Rydberg blockade on a 48-site patch of the triangular lattice, at detuning Δ = 4

48 atoms sit on a triangular grid of spacing 1 (dots are empty):
   .   .   .   1   .   .   .   .
 .   .   .   2   3   4   5   6
   .   7   8   9  10  11   .   .
12   .  13  14  15  16  17  18
  19  20  21  22  23  24  25   .
 .  26  27  28  29  30  31  32
   .  33  34  35  36  37  38  39
 .  40  41  42  43  44  45   .
   .   .   .  46   .  47   .   .
 .   .   .   .   .  48   .   .
A radius of 1.9 blockades 204 pairs. No such pair may be doubly excited. In units of half the Rabi frequency, H = −Σ σˣᵢ − Δk on the allowed configurations, where k counts excited atoms and Δ = 4. Bound the lowest energy E₀.

Bounds, including those on Hψ/ψ, ⟨k⟩ and the cliques' levels, are rounded outwards (lower ones down, upper ones up). Widths come from the printed bounds.

Keeping the blockade only inside the cliques {1,3,4,9}, {2,7,8,14}, {5,6}, {10,11,15,16}, {12}, {13,21,22}, {17,18,24,25}, {19,20,26,27}, {23,29,30,36}, {28}, {31,32,38,39}, {33,34,40,41}, {35,42,43,46}, {37,44,45,47}, {48} enlarges the space, which can only lower the energy. Each clique is then a superatom whose drive grows as √size, with lowest level −(4 + √(16 + 4×4))/2 > −4.829, −(4 + √(16 + 4×3))/2 > −4.646, −(4 + √(16 + 4×2))/2 > −4.45 and −(4 + √(16 + 4×1))/2 > −4.237, so E₀ ≥ −10×4.829 − 4.646 − 4.45 − 3×4.237 = −70.097. Keeping it inside the larger parts {1…24} and {25…48}, with 2731 and 2623 states, certified diagonalization gives E₀ ≥ −30.183 − 33.891 = −64.074.

Off-diagonal elements are ≤ 0, so E₀ ≥ min Hψ/ψ for any ψ > 0 (Barta). The N(k) configurations with k excitations leave at most F(k) atoms free to be excited. Take ψ = 1.46ᵏ. Then Hψ/ψ (last column) is lowest for an excited set that leaves the most free:
k | N | F | −k/1.46 − 4k − 1.46F ≥
0 | 1 | 48 | −70.08
1 | 48 | 44 | −68.93
2 | 924 | 40 | −67.77
3 | 9357 | 36 | −66.62
4 | 55,080 | 31 | −64
5 | 197,211 | 27 | −62.85
6 | 437,882 | 23 | −61.69
7 | 604,491 | 20 | −62
8 | 513,312 | 16 | −60.84
9 | 262,454 | 13 | −61.15
10 | 78,681 | 10 | −61.45
11 | 13,872 | 8 | −63.22
12 | 1672 | 5 | −63.52
13 | 186 | 3 | −65.29
14 | 18 | 1 | −67.05
15 | 1 | 0 | −70.28
So this ψ gives E₀ ≥ −70.28. From above, ψ = 6.4ᵏ weights the rows by N×40.96ᵏ, mostly k = 12 (1.5%), k = 13 (7.0%), k = 14 (27.8%) and k = 15 (63.3%). The unrounded weights give ⟨k⟩ ≥ 14.520, so E₀ ≤ −(4 + 2/6.4)⟨k⟩ ≤ −62.61.

Now let ψ be any function of k. Barta gives E₀ ≥ −65.02 if every ratio r(k) = ψ(k+1)/ψ(k) has F(k)r(k) ≤ 65.02 − 4k − k/r(k−1). Rounding each down:
  r(0) = 65.02/48 → 1.354
  r(1) = (65.02 − 4 − 1/1.354)/44 → 1.37
  r(2) = (65.02 − 8 − 2/1.37)/40 → 1.389
  r(3) = (65.02 − 12 − 3/1.389)/36 → 1.412
  then 1.489, 1.543, 1.614, 1.634, 1.757, 1.838, 1.957, 1.924, 2.156, 2.33, 3.011
and finally 65.02 − 60 − 15/3.011 ≈ 0.038 ≥ 0. This is a tridiagonal eigenproblem with squared off-diagonals (k+1)F(k) = 48, 88, 120, 144, 155, 162, 161, 160, 144, 130, 110, 96, 65, 42, 15. Rayleigh's upper bound replaces F(k) by its mean (k+1)N(k+1)/N(k), giving 48, 77.0, 91.1, 94.2, 89.5, 79.9, 67.6, 54.3, 41.4, 30.0, 21.3, 17.4, 18.8, 19.0, 12.5.

Barta's and Rayleigh's bounds, each optimized separately, with parameters counted after symmetry and widths relative to the 2.68 that driving provably gains below −60:
  ψ(k), from the two tridiagonal eigenvalues (15 parameters, 0.5 s): [−65.02, −62.68], 87%
The larger parts do better from below, and narrow that to [−64.074, −62.68], 52%.

Elsewhere ψ(k) gives [−9.93, −8.60] at Δ = −4, [−23.81, −17.46] at Δ = 0, [−40.67, −34.17] at Δ = 2 and [−300.77, −300.62] at Δ = 20. For large Δ the ends approach −15Δ − 15/Δ and −15Δ − 12.5/Δ.